Overlapping pair projectors on a graph of six sites and seven bonds

Each site has d states, and Pᵢⱼ projects two sites on the pair state (i,j) = Σₖ|kk⟩/√d. Enclose the lowest eigenvalue E₀ of
  (a) H = −P₁₂ − 2P₂₃ − 2P₂₄ − 3P₂₅ − 2P₃₅ − 2P₄₅ − P₅₆, with d = 4
  (b) H = −3P₁₂ − 2P₂₃ − 2P₂₄ − P₂₅ − 2P₃₅ − 2P₄₅ − 3P₅₆, with d = 3
  (c) H = −3P₁₂ − P₂₃ − P₂₄ − P₂₅ − 2P₃₅ − 2P₄₅ − P₅₆, with d = 3
  (d) H = −P₁₂ − 4P₂₃ − 4P₂₄ − 4P₂₅ − 4P₃₅ − 4P₄₅ − P₅₆, with d = 4

Bounds, including intermediate ones, are rounded outwards (lower ones down, upper ones up). Percentages come from the rounded numbers as printed.

(a) Giving each term its own lowest eigenvalue, E₀ ≥ −13. Two projectors that share a site obey PP′P = P/d², so their ranges overlap by 1/d. Divide each bond's coupling into weights w for its two ends. Around one site, Σ wP is then at most the top eigenvalue of the Gram matrix with diagonal w and other entries √(ww′)/d. That matrix is diagonal plus rank one, so a number λ, no less than any w, is at least that eigenvalue if Σ w/(dλ − (d − 1)w) ≤ 1. Split −H into the left sides of
  P₁₂ + 2P₂₃ + 2P₂₄ + (3/2)P₂₅ ≤ 2.97, as 1/8.88 + 2/5.88 + 2/5.88 + 1.5/7.38 ≤ 0.9962
  (3/2)P₂₅ + 2P₃₅ + 2P₄₅ + P₅₆ ≤ 2.97, as 1.5/7.38 + 2/5.88 + 2/5.88 + 1/8.88 ≤ 0.9962
So E₀ ≥ −5.94.

For an upper bound, take 2a + 2b + c with a = (1,6)(2,3)(4,5), b = (1,6)(2,4)(3,5), c = (1,6)(2,5)(3,4). Two such products, drawn together, form loops, and overlap by d^(loops − pairs). Pᵢⱼ multiplies that by 1 if i and j are an odd number of steps apart on a loop, by 1/d if an even number, and by 1/d² if on different loops. So
  ⟨a|H|a⟩ = −(4 + 9/16) = −73/16
  ⟨a|b⟩ = 1/4, ⟨a|H|b⟩ = −(1/4)(8 + 3/4 + 2/16) = −71/32
  ⟨a|c⟩ = 1/4, ⟨a|H|c⟩ = −(1/4)(7 + 4/4 + 2/16) = −65/32
  ⟨b|H|b⟩ = −(4 + 9/16) = −73/16
  ⟨b|c⟩ = 1/4, ⟨b|H|c⟩ = −(1/4)(7 + 4/4 + 2/16) = −65/32
  ⟨c|H|c⟩ = −(3 + 10/16) = −29/8
and ⟨H⟩ = [4·(−73/16) + 8·(−71/32) + 4·(−65/32) + 4·(−73/16) + 4·(−65/32) − 29/8]/[4 + 8·(1/4) + 4·(1/4) + 4 + 4·(1/4) + 1] = −593/104 ≤ −5.7019.

Hence −5.94 ≤ E₀ ≤ −5.7019, a gap of 4.9% of the trial energy's depth below the spectrum's mean (at −13/16). Numerically (uncertified) E₀ ≈ −5.8166, so the lower bound has 52% of the slack.

(b) Term by term, E₀ ≥ −15. Split −H into the left sides of
  3P₁₂ + 2P₂₃ + 2P₂₄ + (1/2)P₂₅ ≤ 4.11, as 3/6.33 + 2/8.33 + 2/8.33 + 0.5/11.33 ≤ 0.9983
  (1/2)P₂₅ + 2P₃₅ + 2P₄₅ + 3P₅₆ ≤ 4.11, as 0.5/11.33 + 2/8.33 + 2/8.33 + 3/6.33 ≤ 0.9983
So E₀ ≥ −8.22.

For an upper bound, take 2a + b + c with a = (1,2)(3,4)(5,6), b = (1,2)(3,5)(4,6), c = (1,3)(2,4)(5,6). So
  ⟨a|H|a⟩ = −(6 + 9/9) = −7
  ⟨a|b⟩ = 1/3, ⟨a|H|b⟩ = −(1/3)(8 + 2/3 + 5/9) = −83/27
  ⟨a|c⟩ = 1/3, ⟨a|H|c⟩ = −(1/3)(8 + 2/3 + 5/9) = −83/27
  ⟨b|H|b⟩ = −(5 + 10/9) = −55/9
  ⟨b|c⟩ = 1/9, ⟨b|H|c⟩ = −(1/9)(11 + 4/3) = −37/27
  ⟨c|H|c⟩ = −(5 + 10/9) = −55/9
and ⟨H⟩ = [4·(−7) + 4·(−83/27) + 4·(−83/27) − 55/9 + 2·(−37/27) − 55/9]/[4 + 4·(1/3) + 4·(1/3) + 1 + 2·(1/9) + 1] = −38/5 = −7.6.

Hence −8.22 ≤ E₀ ≤ −7.6, a gap of 10% of the trial energy's depth below the spectrum's mean (at −5/3). Numerically E₀ ≈ −8.1465, so the upper bound has 88% of the slack.

(c) Term by term, E₀ ≥ −11. Split −H into the left sides of
  3P₁₂ + P₂₃ + P₂₄ + (1/2)P₂₅ ≤ 3.43, as 3/4.29 + 1/8.29 + 1/8.29 + 0.5/9.29 ≤ 0.9944
  (1/2)P₂₅ + 2P₃₅ + 2P₄₅ + P₅₆ ≤ 3.01, as 0.5/8.03 + 2/5.03 + 2/5.03 + 1/7.03 ≤ 0.9998
So E₀ ≥ −6.44.

For an upper bound, take a + b with a = (1,2)(3,5)(4,6), b = (1,2)(3,6)(4,5). So
  ⟨a|H|a⟩ = −(5 + 6/9) = −17/3
  ⟨a|b⟩ = 1/3, ⟨a|H|b⟩ = −(1/3)(7 + 1/3 + 3/9) = −23/9
  ⟨b|H|b⟩ = −(5 + 6/9) = −17/3
and ⟨H⟩ = [−17/3 + 2·(−23/9) − 17/3]/[1 + 2·(1/3) + 1] = −37/6 ≤ −6.1666.

Hence −6.44 ≤ E₀ ≤ −6.1666, a gap of 5.5% of the trial energy's depth below the spectrum's mean (at −11/9). Numerically E₀ ≈ −6.3770, so the upper bound has 77% of the slack.

(d) Term by term, E₀ ≥ −22. Split −H into the left sides of
  P₁₂ + 4P₂₃ + 4P₂₄ + 2P₂₅ ≤ 5.44, as 1/18.76 + 4/9.76 + 4/9.76 + 2/15.76 ≤ 0.9999
  2P₂₅ + 4P₃₅ + 4P₄₅ + P₅₆ ≤ 5.44, as 2/15.76 + 4/9.76 + 4/9.76 + 1/18.76 ≤ 0.9999
So E₀ ≥ −10.88.

For an upper bound, take a + b with a = (1,6)(2,3)(4,5), b = (1,6)(2,4)(3,5). So
  ⟨a|H|a⟩ = −(8 + 14/16) = −71/8
  ⟨a|b⟩ = 1/4, ⟨a|H|b⟩ = −(1/4)(16 + 4/4 + 2/16) = −137/32
  ⟨b|H|b⟩ = −(8 + 14/16) = −71/8
and ⟨H⟩ = [−71/8 + 2·(−137/32) − 71/8]/[1 + 2·(1/4) + 1] = −10.525.

Hence −10.88 ≤ E₀ ≤ −10.525, a gap of 3.9% of the trial energy's depth below the spectrum's mean (at −11/8). Numerically E₀ ≈ −10.7700, so the upper bound has 69% of the slack.